Raising a lower bound with cutting planes, one fixed square at a time: 5 electrons in 4 orbitals of SH at 2.15 Å

SH, with its nuclei 2.15 Å apart along z. We keep 5 electrons in 4 atom-centred combinations of ROHF/cc-pVTZ orbitals of the doublet, and freeze the other 12. They are 1 = px(S), 2 = p(S→H), 3 = s(H), 4 = py(S).

Let a_p and b_p remove an up and a down electron from orbital p, and E_pq = a_p†a_q + b_p†b_q. Then H = Σ h_pq E_pq + ½ Σ (pq|rs) (E_pq E_rs − δ_qr E_ps) is defined by these rounded integrals, with h_pq = h_qp and (pq|rs) = (qp|rs) = (rs|pq). Any others are set to zero. That can drop small repulsion integrals, apart from their mean field, which we add to h. With that and the rounding, this H is only a model of the active space. Energies are in millihartree.
h11 = −1915, h22 = −1992, h33 = −1488, h44 = −1930, h23 = −85
(11|11) = 468, (11|22) = 424, (11|33) = 230, (11|44) = 423, (22|22) = 498, (22|33) = 286, (22|44) = 429, (33|33) = 671, (33|44) = 230, (44|44) = 484
(12|12) = 28, (14|14) = 26, (23|23) = 8, (24|24) = 29
(11|23) = −8, (33|23) = −2, (44|23) = −8

E₀ is the lowest energy of this finite-basis H for 5 electrons with total spin 1/2. ⟨H⟩ is linear in the moments γ_pq = ⟨E_pq⟩ and Γ(pq|rs) = ⟨E_pq E_rs⟩ − δ_qr γ_ps, the spin-free one- and two-electron reduced density matrices (RDMs). As H is real, we can take the state to be real, with γ_pq = γ_qp and Γ(pq|rs) = Γ(rs|pq) = Γ(qp|sr). Minimizing ⟨H⟩ over all values of the moments that meet a chosen set of necessary conditions is a semidefinite program, and gives a lower bound (the variational 2-RDM method, or bootstrap).

Our operators are the excitations E_pq, the triplet excitations M_pq = √6 b_p†a_q, the singlet pairs S_pq = b_q a_p + b_p a_q, the triplet pairs T_pq = √6 a_q a_p, the hole pairs S† and T†, and c_p = √2 a_p and c†. The square roots only clear fractions. Averaging a state over all directions of its spin leaves γ and Γ unchanged, so we always do so, for trial states too. Then γ and Γ determine the averages of our operators' products, through ⟨a_p†a_q⟩ = γ_pq/2, ⟨a_p†b_r†b_s a_q⟩ = [2Γ(pq|rs) + Γ(ps|rq)]/6 and ⟨a_p†a_r†a_s a_q⟩ = [Γ(pq|rs) − Γ(ps|rq)]/6, and the same with a and b exchanged.

The N-representability conditions that we impose are:
- Sum rules, two for the number of electrons and one for the total spin: Σ γ_pp = 5, Σ_r Γ(pq|rr) = 4γ_pq and Σ Γ(pq|qp) = −4.
- The square O†O has ⟨O†O⟩ ≥ 0 for every real combination O of the operators in a chosen basis, so that their moment matrix ⟨A†B⟩ is positive semidefinite. It has a block for each type of operator, and the constant 1 counts as type E. Complete blocks give the P (S, T), Q (S†, T†) and G (E, M) conditions.

For a cubic operator O, the three-body terms cancel in the anticommutator {O†, O} = O†O + OO†, which we take as its square. So ⟨{O†, O}⟩ ≥ 0 is one more condition on the same moments (Erdahl). Cubic operators in the basis get blocks of their own, with entries ⟨{A†, B}⟩. The blocks Ec and Ma hold the products E_pq c_r (spin 1/2) and M_pq a_r (spin 3/2), and if complete they give the T2 condition. Sc and Ta hold S_pq c_r (spin 1/2) and T_pq a_r (spin 3/2), and give T1. Not all are independent, as S_pq c_r + S_qr c_p + S_rp c_q = 0.

This H is small enough to diagonalize, so we do that first. To make a trial state, we take the main kets of the exact lowest state, and optimize and round their amplitudes. This trial state, which we don't normalize, gives an upper bound. In its kets, pq creates the singlet pair a_p†b_q† + a_q†b_p†, pp creates a_p†b_p†, and a lone p creates a_p†.
ψ = 100|11 23 4⟩ + 53|11 22 4⟩ + 43|11 33 4⟩ + 19|11 24 3⟩ − 2|22 33 4⟩
Its energy is U ≈ −5854.854, and its correlation energy, counted from the determinant of its most occupied natural orbitals, is 49. The orbitals hold 2.00, 1.04, 0.96 and 1.00 electrons. By the gap we mean U minus the lower bound, and by a gain or loss a rise or fall of the lower bound. We also use E₀ to judge our progress and decide when to stop.

We start with every linear and quadratic operator in the basis. The bound is then −5857.062.

Instead of enlarging the basis, we now add cutting planes: single conditions ⟨{O†, O}⟩ ≥ 0, in which O has up to 4 terms with fixed coefficients. The most violated cut on a few operators is the lowest eigenvector of their moment matrix at the minimizer. We also try 1 − θ times that matrix plus θ times the trial state's, which favours an O that nearly annihilates ψ. The eigenvectors are scaled and rounded to integers.

If the square averages to −v at the minimizer and to s in ψ, then moving the minimizer a fraction v/(v + s) of the way to ψ satisfies the cut. So its gain has the ceiling gap × v/(v + s). At each step we search the cubic operators for small sets that give a violated cut, and shortlist up to ten by cheap estimates that use ψ. We make their cuts for θ = 0, 0.5, 0.8 and 0.95, and discard any that the minimizer satisfies. We try the rest by solving again, and keep the best. Those that we show or work through are picked afterwards: the winner, and a random sample that favours cuts from the same set. Choices are made before rounding, and ties or very near ties are broken arbitrarily. Gains, losses and computed bounds follow from the rounded gaps, so a very small gain or loss shows as zero. Moments, matrix entries, weights and other diagnostics are each rounded from unrounded values, so they can disagree in the last digits, or show as zero when small. Numbers are computed in floating point unless they are called proved. Proved bounds are rounded outwards, and the windows between them come from the printed numbers, as do percentages. By the minimizer we mean the optimal moments, taken near their analytic centre if they aren't unique.

The dual solution is a certificate: it writes ⟨H⟩ as the bound plus nonnegative terms, such as weighted squares. A term's slack is its value in ψ, so the slacks add up to the gap and show where the bound, or ψ, falls short. In a tight certificate, an operator's square can therefore have a large weight only if the operator nearly annihilates ψ. A certificate's split into squares isn't unique, so squares that we quote in different places can come from different splits.

Step 1. The gap is 2.208. We try 7 cuts, and show 5.
Terms with most slack, taking at most one from each block: the square of M23 − 0.73 M32 − 0.47 M22 + 0.46 M33 + … with weight 30 has 1.3; the square of S24† + 0.44 S34† with weight 7.5 has 0.6.
The minimizer has Γ(24|42) = −0.83 (−0.74 in ψ; coefficient 29 in ⟨H⟩, counting every term with this moment). For A = M22a3 and B = M43a4,
⟨{A†, A}⟩ = 3γ22 − 3Γ(22|22) − Γ(22|33) − 2Γ(23|32) = 0.07
⟨{A†, B}⟩ = Γ(22|44) + 2Γ(24|42) = −0.61, ⟨{B†, B}⟩ = 3γ44 − Γ(33|44) − 2Γ(34|43) − 3Γ(44|44) = 2.27
In ψ, these entries are 0.1004; −0.428, 2.47.
θ | O | ⟨{O†, O}⟩ | in ψ | ceiling | gain
0 | 4A + B | −1.5 | 0.65 | 1.54 | 0.872
0.8 | 5A + B | −2.1 | 0.70 | 1.66 | 0.681
0.95 | 2 E42c3 − E43c2 | −0.66 | 0.005 | 2.19 | 0.535
0.5 | 3 S24c3 + S23c4 | −0.62 | 0.005 | 2.19 | 0.483
0 | 2 S24c3 − S34c2 | −0.62 | 0.005 | 2.19 | 0.483
We keep the square of 4 M22a3 + M43a4. To see why M22a3 and M43a4 go together, note that M22a3|11 24 3⟩ = −M43a4|11 23 4⟩. These kets have amplitudes 19 and 100 in ψ, so they cancel in M22a3 + 0.19 M43a4. Its square averages to 0.027 in ψ, against 0.10 for M22a3 alone.

Step 2. The gap is 1.336. We try 15 cuts, and show 5.
Terms with most slack: the square of M22a3 + 0.25 M43a4 with weight 17 has 0.68; the square of M23 − 0.99 M32 + 0.65 M33 − 0.45 M22 + … with weight 10 has 0.50.
The minimizer has Γ(24|42) = −0.82 (−0.74 in ψ; coefficient 29 in ⟨H⟩) and Γ(11|22) = 2.00 (2.09 in ψ). For A = M22a3, B = M11a3 and C = M43a4,
⟨{A†, A}⟩ = 3γ22 − 3Γ(22|22) − Γ(22|33) − 2Γ(23|32) = 0.1216
⟨{A†, B}⟩ = −Γ(11|22) − 2Γ(12|21) = 0.0818, ⟨{B†, B}⟩ = 3γ11 − 3Γ(11|11) − Γ(11|33) − 2Γ(13|31) = 0.1822
⟨{A†, C}⟩ = Γ(22|44) + 2Γ(24|42) = −0.5065, ⟨{B†, C}⟩ = Γ(11|44) + 2Γ(14|41) = 0, ⟨{C†, C}⟩ = 3γ44 − Γ(33|44) − 2Γ(34|43) − 3Γ(44|44) = 2.105
In ψ, these entries are 0.1004; 0, 0; −0.428, 0, 2.47.
θ | O | ⟨{O†, O}⟩ | in ψ | ceiling | gain
0 | 8A − 3B + 2C | −2.3 | 2.6 | 0.63 | 0.123
0.5 | 5A − 2B + C | −0.83 | 0.70 | 0.72 | 0.136
0.8 | 5A − 3B + C | −0.73 | 0.70 | 0.68 | 0.077
0.5 | 6 M32a3 − M11a2 + M42a4 | −0.43 | 0.70 | 0.51 | 0.070
0.8 | 6 S12c3 + 5 S22c1 | −1.6 | 0.92 | 0.85 | 0.019
We keep the square of 5 M22a3 − 2 M11a3 + M43a4.

Step 3. The gap is 1.200. We try 16 cuts, and show 7.
The minimizer has Γ(24|42) = −0.84 (−0.74 in ψ; coefficient 29 in ⟨H⟩). For A = S24c3 and B = S23c4,
⟨{A†, A}⟩ = 4 − 2γ22 − 2γ33 − 2γ44 + Γ(22|33) + 2Γ(22|44) + 2Γ(24|42) + Γ(33|44) = 0.165
⟨{A†, B}⟩ = −2 + γ22 + γ33 + γ44 − Γ(22|33) − Γ(22|44) − Γ(23|32) − Γ(24|42) + Γ(34|43) = −0.788, ⟨{B†, B}⟩ = 4 − 2γ22 − 2γ33 − 2γ44 + 2Γ(22|33) + Γ(22|44) + 2Γ(23|32) + Γ(33|44) = 2.97
In ψ, these entries are 0.35656; −1.04003, 3.036.
θ | O | ⟨{O†, O}⟩ | in ψ | ceiling | gain
0 | 4A + B | −0.69 | 0.42 | 0.75 | 0.043
0.5 | 7A + 2B | −2.1 | 0.49 | 0.97 | 0.058
0.8 | 3A + B | −0.27 | 0.005 | 1.18 | 0.016
0.5 | 7 E42c3 − 3 E43c2 | −4.1 | 0.58 | 1.05 | 0.053
0 | 7 M33a4 + 5 M22a4 + 3 M11a4 | −1.2 | 1.2 | 0.60 | 0.086
0.95 | 3 S34c2 + 2 S23c4 | −0.27 | 0.005 | 1.18 | 0.016
0.8 | 2 S24c3 − S34c2 | −0.27 | 0.005 | 1.18 | 0.016
We keep the square of 7 M33a4 + 5 M22a4 + 3 M11a4. Note that M33a4|11 23 4⟩ = −M22a4|11 23 4⟩ and M33a4|11 24 3⟩ = M22a4|11 23 4⟩. In ψ, |11 23 4⟩ and |11 24 3⟩ have amplitudes 100 and 19, so they cancel in M33a4 + 0.81 M22a4. Its square averages to 0 in ψ, against 1.8 for M33a4 alone.

Step 4. The gap is 1.114. We try 16 cuts, and show 8.
The minimizer has Γ(12|13) = 0.036 (0.017 in ψ; coefficient 0 in ⟨H⟩). For A = S33c2 and B = S11c3,
⟨{A†, A}⟩ = 8 − 4γ22 − 8γ33 + 4Γ(22|33) + 4Γ(33|33) = 0.00295
⟨{A†, B}⟩ = −4Γ(12|13) = −0.144, ⟨{B†, B}⟩ = 8 − 8γ11 − 4γ33 + 4Γ(11|11) + 4Γ(11|33) = 3.58
In ψ, these entries are 0.00148; −0.067, 3.82.
θ | O | ⟨{O†, O}⟩ | in ψ | ceiling | gain
0 | 22A + B | −1.3 | 1.6 | 0.50 | 0.022
0.5 | 30A + B | −2.4 | 1.1 | 0.76 | 0.047
0.8 | 40A + B | −3.2 | 0.83 | 0.88 | 0.050
0.5 | 5 M33a4 + 4 M22a4 | −2.0 | 0.01 | 1.11 | 0.021
0.95 | 6 M32a3 + M42a4 | −0.49 | 0.70 | 0.46 | 0.012
0.5 | 34 S22c3 + S11c2 | −2.1 | 1.3 | 0.69 | 0.026
0 | 5 S33c1 − 4 S22c1 | −0.19 | 0.003 | 1.10 | 0.023
0.8 | 15 S33c1 − 7 S23c1 | −10 | <0.1 | 1.11 | 0.005
We keep the square of 40 S33c2 + S11c3. Note that S33c2|22 33 4⟩ = S11c3|11 23 4⟩. These kets have amplitudes −2 and 100 in ψ, so they cancel in S33c2 + 0.02 S11c3. Its square averages to 0.00033 in ψ, against 0.0015 for S33c2 alone.

Step 5. The gap is 1.064. We try 16 cuts, and show 6.
The minimizer has Γ(34|43) = −0.14 (−0.21 in ψ; coefficient 0 in ⟨H⟩) and Γ(33|44) = 1.02 (0.96 in ψ). For A = M33a4 and B = M22a4,
⟨{A†, A}⟩ = 3γ33 − 3Γ(33|33) − Γ(33|44) − 2Γ(34|43) = 1.61
⟨{A†, B}⟩ = −Γ(22|33) − 2Γ(23|32) = −2.212, ⟨{B†, B}⟩ = 3γ22 − 3Γ(22|22) − Γ(22|44) − 2Γ(24|42) = 2.89
In ψ, these entries are 1.824; −2.2517, 2.78.
θ | O | ⟨{O†, O}⟩ | in ψ | ceiling | gain
0 | 4A + 3B | −1.3 | 0.16 | 0.95 | 0.033
0.5 | 5A + 4B | −2.0 | 0.01 | 1.06 | 0.030
0.95 | 6 M32a3 + M42a4 | −0.52 | 0.70 | 0.45 | 0.013
0 | 7 S33c1 + 6 S22c1 − 5 S23c1 + 4 S12c3 | −8.0 | 0.48 | 1.00 | 0.003
0 | S12c3 + S33c1 | −0.061 | 0.027 | 0.74 | 0.001
0 | 5 S33c1 − 4 S22c1 | −0.15 | 0.003 | 1.04 | 0.015
We keep the square of 4 M33a4 + 3 M22a4.

Step 6. The gap is 1.031. We try 16 cuts, and show 8.
Slack in each block or other part of the certificate, leaving out any that rounds to zero: E 0.02, S 0.02, S† 0.03, cuts 0.96.
The minimizer has Γ(24|42) = −0.83 (−0.74 in ψ; coefficient 29 in ⟨H⟩) and γ44 = 1.05 (1.00 in ψ). For A = S24c3 and B = S23c4,
⟨{A†, A}⟩ = 4 − 2γ22 − 2γ33 − 2γ44 + Γ(22|33) + 2Γ(22|44) + 2Γ(24|42) + Γ(33|44) = 0.212
⟨{A†, B}⟩ = −2 + γ22 + γ33 + γ44 − Γ(22|33) − Γ(22|44) − Γ(23|32) − Γ(24|42) + Γ(34|43) = −0.859, ⟨{B†, B}⟩ = 4 − 2γ22 − 2γ33 − 2γ44 + 2Γ(22|33) + Γ(22|44) + 2Γ(23|32) + Γ(33|44) = 2.986
In ψ, these entries are 0.35656; −1.04003, 3.03605.
θ | O | ⟨{O†, O}⟩ | in ψ | ceiling | gain
0 | 7A + 2B | −1.7 | 0.49 | 0.80 | 0.265
0.5 | 10A + 3B | −3.5 | 0.58 | 0.88 | 0.338
0.8 | 3A + B | −0.26 | 0.005 | 1.01 | 0.409
0.95 | 29A + 10B | −21 | 0.3 | 1.02 | 0.347
0.8 | 16 E24c2 + 10 E34c3 + 8 E22c4 + 5 E33c4 | −11 | 1.7 | 0.89 | 0.346
0.5 | 2 E42c3 − E43c2 | −0.26 | 0.005 | 1.01 | 0.402
0.8 | 3 S34c2 + 2 S23c4 | −0.26 | 0.005 | 1.01 | 0.409
0.5 | 2 S24c3 − S34c2 | −0.26 | 0.005 | 1.01 | 0.409
We keep the square of 3 S24c3 + S23c4. Note that S24c3|11 23 4⟩ = −0.5 S23c4|11 23 4⟩ and S24c3|11 24 3⟩ = S23c4|11 23 4⟩. In ψ, |11 23 4⟩ and |11 24 3⟩ have amplitudes 100 and 19, so they cancel in S24c3 + 0.31 S23c4. Its square averages to 0.0035 in ψ, against 0.36 for S24c3 alone.

Step 7. The gap is 0.622. We try 16 cuts, and show 4.
The minimizer has Γ(24|42) = −0.85 (−0.74 in ψ; coefficient 29 in ⟨H⟩) and γ44 = 1.09 (1.00 in ψ). For A = S24c3 and B = S23c4,
⟨{A†, A}⟩ = 4 − 2γ22 − 2γ33 − 2γ44 + Γ(22|33) + 2Γ(22|44) + 2Γ(24|42) + Γ(33|44) = 0.2253
⟨{A†, B}⟩ = −2 + γ22 + γ33 + γ44 − Γ(22|33) − Γ(22|44) − Γ(23|32) − Γ(24|42) + Γ(34|43) = −0.8324, ⟨{B†, B}⟩ = 4 − 2γ22 − 2γ33 − 2γ44 + 2Γ(22|33) + Γ(22|44) + 2Γ(23|32) + Γ(33|44) = 2.967
In ψ, these entries are 0.35656; −1.04003, 3.036.
θ | O | ⟨{O†, O}⟩ | in ψ | ceiling | gain
0 | 7A + 2B | −0.40 | 0.49 | 0.280 | 0.019
0.5 | 13A + 4B | −1.0 | 0.67 | 0.37 | 0.027
0 | 7 S34c2 + 5 S23c4 | −0.40 | 0.49 | 0.280 | 0.019
0.5 | 9 S24c3 − 4 S34c2 | −1.0 | 0.67 | 0.37 | 0.027
We keep the square of 13 S24c3 + 4 S23c4.

Step 8. The gap is 0.595. We try 25 cuts, and show 9.
The minimizer has Γ(33|44) = 1.03 (0.96 in ψ) and Γ(22|44) = 1.11 (1.04 in ψ). For A = M33a4, B = M42a3 and C = M22a4,
⟨{A†, A}⟩ = 3γ33 − 3Γ(33|33) − Γ(33|44) − 2Γ(34|43) = 1.7475
⟨{A†, B}⟩ = 3Γ(24|34) = 0.0223, ⟨{B†, B}⟩ = 3γ44 + Γ(22|33) − 2Γ(22|44) − Γ(23|32) − Γ(24|42) − 2Γ(33|44) − Γ(34|43) = 0.001
⟨{A†, C}⟩ = −Γ(22|33) − 2Γ(23|32) = −2.2254, ⟨{B†, C}⟩ = −3Γ(24|34) = −0.0223, ⟨{C†, C}⟩ = 3γ22 − 3Γ(22|22) − Γ(22|44) − 2Γ(24|42) = 2.8276
In ψ, these entries are 1.82385; 0, 0.0006; −2.25167, 0, 2.77984.
θ | O | ⟨{O†, O}⟩ | in ψ | ceiling | gain
0 | 9A − 8B + 7C | −1.0 | 0.27 | 0.47 | 0.050
0.5 | 5A + 4C − 4B | −0.25 | 0.016 | 0.56 | 0.043
0.8 | 5A + 4C − 3B | −0.21 | 0.012 | 0.56 | 0.039
0.95 | 21A + 17C − 7B | −2.3 | 0.03 | 0.59 | 0.021
0 | 9 M33a4 + 7 M22a4 | −0.29 | 0.23 | 0.33 | 0.023
0.8 | 9 S33c1 + 8 S22c1 − 7 S23c1 + 4 S12c3 | −24 | 0.4 | 0.59 | 0.002
0.5 | 3 S33c1 + S12c3 − S23c1 | −0.83 | 0.042 | 0.57 | 0.001
0.5 | S12c3 + S33c1 | −0.11 | 0.027 | 0.48 | 0.001
0.95 | 16 S33c1 − 13 S22c1 | −1.6 | <0.01 | 0.60 | 0.010
We keep the square of 9 M33a4 − 8 M42a3 + 7 M22a4.

Step 9. The gap is 0.545. We try 21 cuts, and show 7.
Slack by part: E 0.01, S 0.03, S† 0.02, cuts 0.49.
Terms with most slack: the square of M22a3 − 0.4 M11a3 + 0.2 M43a4 with weight 14 has 0.40.
The minimizer has Γ(11|33) = 1.84 (1.91 in ψ). For A = S33c1, B = S12c3 and C = S23c1,
⟨{A†, A}⟩ = 8 − 4γ11 − 8γ33 + 4Γ(11|33) + 4Γ(33|33) = 0.679
⟨{A†, B}⟩ = 2γ23 − 2Γ(11|23) − 2Γ(12|31) − 2Γ(23|33) = −0.756, ⟨{B†, B}⟩ = 4 − 2γ11 − 2γ22 − 2γ33 + 2Γ(11|22) + Γ(11|33) + 2Γ(12|21) + Γ(22|33) = 0.72
⟨{A†, C}⟩ = −4γ23 + 2Γ(11|23) + 4Γ(23|33) = 1.504, ⟨{B†, C}⟩ = −2 + γ11 + γ22 + γ33 − Γ(11|22) − Γ(12|21) + Γ(13|31) − Γ(22|33) − Γ(23|32) = −1.44, ⟨{C†, C}⟩ = 4 − 2γ11 − 2γ22 − 2γ33 + Γ(11|22) + Γ(11|33) + 2Γ(22|33) + 2Γ(23|32) = 3.01
In ψ, these entries are 0.6853; −0.7212, 0.784; 1.4424, −1.518, 3.036.
θ | O | ⟨{O†, O}⟩ | in ψ | ceiling | gain
0 | 3A + B − C | −0.84 | 0.042 | 0.52 | 0.007
0.8 | 14A − 5C + 3B | −16 | 0.3 | 0.53 | 0.007
0.95 | 16A − 7C + B | −19 | 0.1 | 0.54 | 0.006
0.8 | 5 E23c3 − 3 E11c3 + 3 E44c3 + E32c3 | −1.6 | 1.1 | 0.32 | 0.003
0 | 23 M33a4 + 18 M22a4 − 17 M42a3 + 2 M11a4 | −0.74 | 1.3 | 0.198 | 0.008
0.8 | 9 S33c1 + 8 S12c3 | −7.5 | 1.8 | 0.44 | 0.005
0 | 5 S23c1 − 5 S33c1 − 4 S22c1 | −5.8 | 0.24 | 0.52 | 0.005
We keep the square of 23 M33a4 + 18 M22a4 − 17 M42a3 + 2 M11a4.

Step 10. The gap is 0.537. We try 21 cuts, and show 8.
The minimizer has Γ(11|22) = 2.02 (2.09 in ψ) and Γ(11|33) = 1.84 (1.91 in ψ). For A = S22c1, B = S33c1, C = S12c3 and D = S23c1,
⟨{A†, A}⟩ = 8 − 4γ11 − 8γ22 + 4Γ(11|22) + 4Γ(22|22) = 1.045
⟨{A†, B}⟩ = 4Γ(23|23) = 0.845, ⟨{B†, B}⟩ = 8 − 4γ11 − 8γ33 + 4Γ(11|33) + 4Γ(33|33) = 0.68
⟨{A†, C}⟩ = 2γ23 + 2Γ(12|31) − 2Γ(22|23) = −0.91, ⟨{B†, C}⟩ = 2γ23 − 2Γ(11|23) − 2Γ(12|31) − 2Γ(23|33) = −0.755, ⟨{C†, C}⟩ = 4 − 2γ11 − 2γ22 − 2γ33 + 2Γ(11|22) + Γ(11|33) + 2Γ(12|21) + Γ(22|33) = 0.72
⟨{A†, D}⟩ = −4γ23 + 2Γ(11|23) + 4Γ(22|23) = 1.83, ⟨{B†, D}⟩ = −4γ23 + 2Γ(11|23) + 4Γ(23|33) = 1.503, ⟨{C†, D}⟩ = −2 + γ11 + γ22 + γ33 − Γ(11|22) − Γ(12|21) + Γ(13|31) − Γ(22|33) − Γ(23|32) = −1.44, ⟨{D†, D}⟩ = 4 − 2γ11 − 2γ22 − 2γ33 + Γ(11|22) + Γ(11|33) + 2Γ(22|33) + 2Γ(23|32) = 3.005
In ψ, these entries are 1.041; 0.8447, 0.6853; −0.889, −0.7212, 0.784; 1.7778, 1.4424, −1.518, 3.036.
θ | O | ⟨{O†, O}⟩ | in ψ | ceiling | gain
0 | 4A + 4B + 3C − 3D | −5.9 | 0.43 | 0.50 | 0.008
0.5 | 6B + 5A + 4C − 4D | −11 | 0.5 | 0.51 | 0.009
0.8 | 9B + 8A − 7D + 4C | −24 | 0.4 | 0.53 | 0.008
0.95 | 9B + 8A − 8D + 2C | −22 | 0.1 | 0.53 | 0.007
0.8 | 5 E23c3 − 3 E11c3 + 3 E44c3 + E32c3 | −1.5 | 1.1 | 0.31 | 0.004
0 | 2 E12c2 + E12c3 | −0.10 | 0.029 | 0.42 | 0.005
0 | 5 S23c1 − 5 S33c1 − 4 S22c1 | −5.7 | 0.24 | 0.52 | 0.006
0.95 | 16 S33c1 − 13 S22c1 | −0.88 | <0.001 | 0.54 | 0.007
We keep the square of 6 S33c1 + 5 S22c1 + 4 S12c3 − 4 S23c1. Note that S22c1|11 22 4⟩ = S23c1|11 23 4⟩. These kets have amplitudes 53 and 100 in ψ, so they cancel in S22c1 − 0.53 S23c1. Its square averages to 0.009 in ψ, against 1.0 for S22c1 alone.

Step 11. The gap is 0.528. We try 9 cuts, and show 5.
The minimizer has Γ(11|33) = 1.86 (1.91 in ψ). For A = S33c1, B = S12c3 and C = S23c1,
⟨{A†, A}⟩ = 8 − 4γ11 − 8γ33 + 4Γ(11|33) + 4Γ(33|33) = 0.6882
⟨{A†, B}⟩ = 2γ23 − 2Γ(11|23) − 2Γ(12|31) − 2Γ(23|33) = −0.7138, ⟨{B†, B}⟩ = 4 − 2γ11 − 2γ22 − 2γ33 + 2Γ(11|22) + Γ(11|33) + 2Γ(12|21) + Γ(22|33) = 0.728
⟨{A†, C}⟩ = −4γ23 + 2Γ(11|23) + 4Γ(23|33) = 1.423, ⟨{B†, C}⟩ = −2 + γ11 + γ22 + γ33 − Γ(11|22) − Γ(12|21) + Γ(13|31) − Γ(22|33) − Γ(23|32) = −1.444, ⟨{C†, C}⟩ = 4 − 2γ11 − 2γ22 − 2γ33 + Γ(11|22) + Γ(11|33) + 2Γ(22|33) + 2Γ(23|32) = 3.006
In ψ, these entries are 0.6853; −0.7212, 0.784; 1.4424, −1.518, 3.036.
θ | O | ⟨{O†, O}⟩ | in ψ | ceiling | gain
0 | 7A + 5B − C | −0.52 | 0.72 | 0.221 | 0.000
0.5 | 18A + 9B − 4C | −2.2 | 2.0 | 0.277 | 0.000
0 | 15 E42c3 − 7 E43c2 | −0.24 | 1.0 | 0.102 | 0.002
0.5 | 36 S33c2 + S11c3 | −0.22 | 0.91 | 0.103 | 0.004
0 | 22 S24c3 + 7 S23c4 | −0.23 | 1.0 | 0.099 | 0.002
We keep the square of 36 S33c2 + S11c3.

With 11 cuts, the bound is −5855.378 and the gap is 0.524. We stop here, because our limited search finds no candidate that gains much, though a wider one might. These are the cuts' weights in the final certificate, and what each is now worth:
step | gain when added | weight now | loss if removed now
1 | 0.872 | 0 | 0.000
2 | 0.136 | 0.57 | 0.392
3 | 0.086 | 0 | 0.000
4 | 0.050 | 0 | 0.000
5 | 0.033 | 0 | 0.000
6 | 0.409 | 0.22 | 0.015
7 | 0.027 | 0.081 | 0.079
8 | 0.050 | 0 | 0.000
9 | 0.008 | 0.011 | 0.009
10 | 0.009 | 0.0010 | 0.008
11 | 0.004 | 0.028 | 0.004
Putting the cuts' terms into the basis instead (15 more operators), so that the solver can choose the coefficients, leaves a gap of 0.502.

For comparison, we can always take the most violated cut that we find, with θ = 0. To offset the factors √6, we divide the violations in blocks Ma and Ta by 1.5 before comparing them. That gives these cuts and gaps: 2 E42c3 − E43c2 → 1.673; 3 M33a4 + 2 M22a4 − 2 M23a4 − 2 M32a4 → 1.394; 5 S24c3 − 4 S22c4 + 4 S33c4 − 3 S34c2 → 1.205; 5 S12c3 + 3 S22c1 − S13c2 → 1.129; 8 M22a3 − 3 M11a3 + 2 M43a4 → 0.834; S12c3 + S33c1 → 0.831; 6 M33a4 + 5 M22a4 → 0.682; 8 S22c3 − 8 S33c2 + S11c2 − S11c3 → 0.642; 6 S12c3 + 5 S22c1 → 0.641; 9 M33a4 + 7 M22a4 − 5 M42a3 → 0.638. After as many cuts, the search above had 0.528.

Completing every cubic block would leave a gap of 0.054.

The sum-of-squares certificate for the conditions that we chose, rounded to rational numbers and verified in exact arithmetic, proves E₀ ≥ −5855.378.

With the trial state, we have proved −5855.378 ≤ E₀ ≤ −5854.853, a window of 0.525, or 1.1% of ψ's correlation energy. Our earlier diagonalization gave E₀ ≈ −5854.858, so the lower bound is off by 0.520 and the upper by 0.005.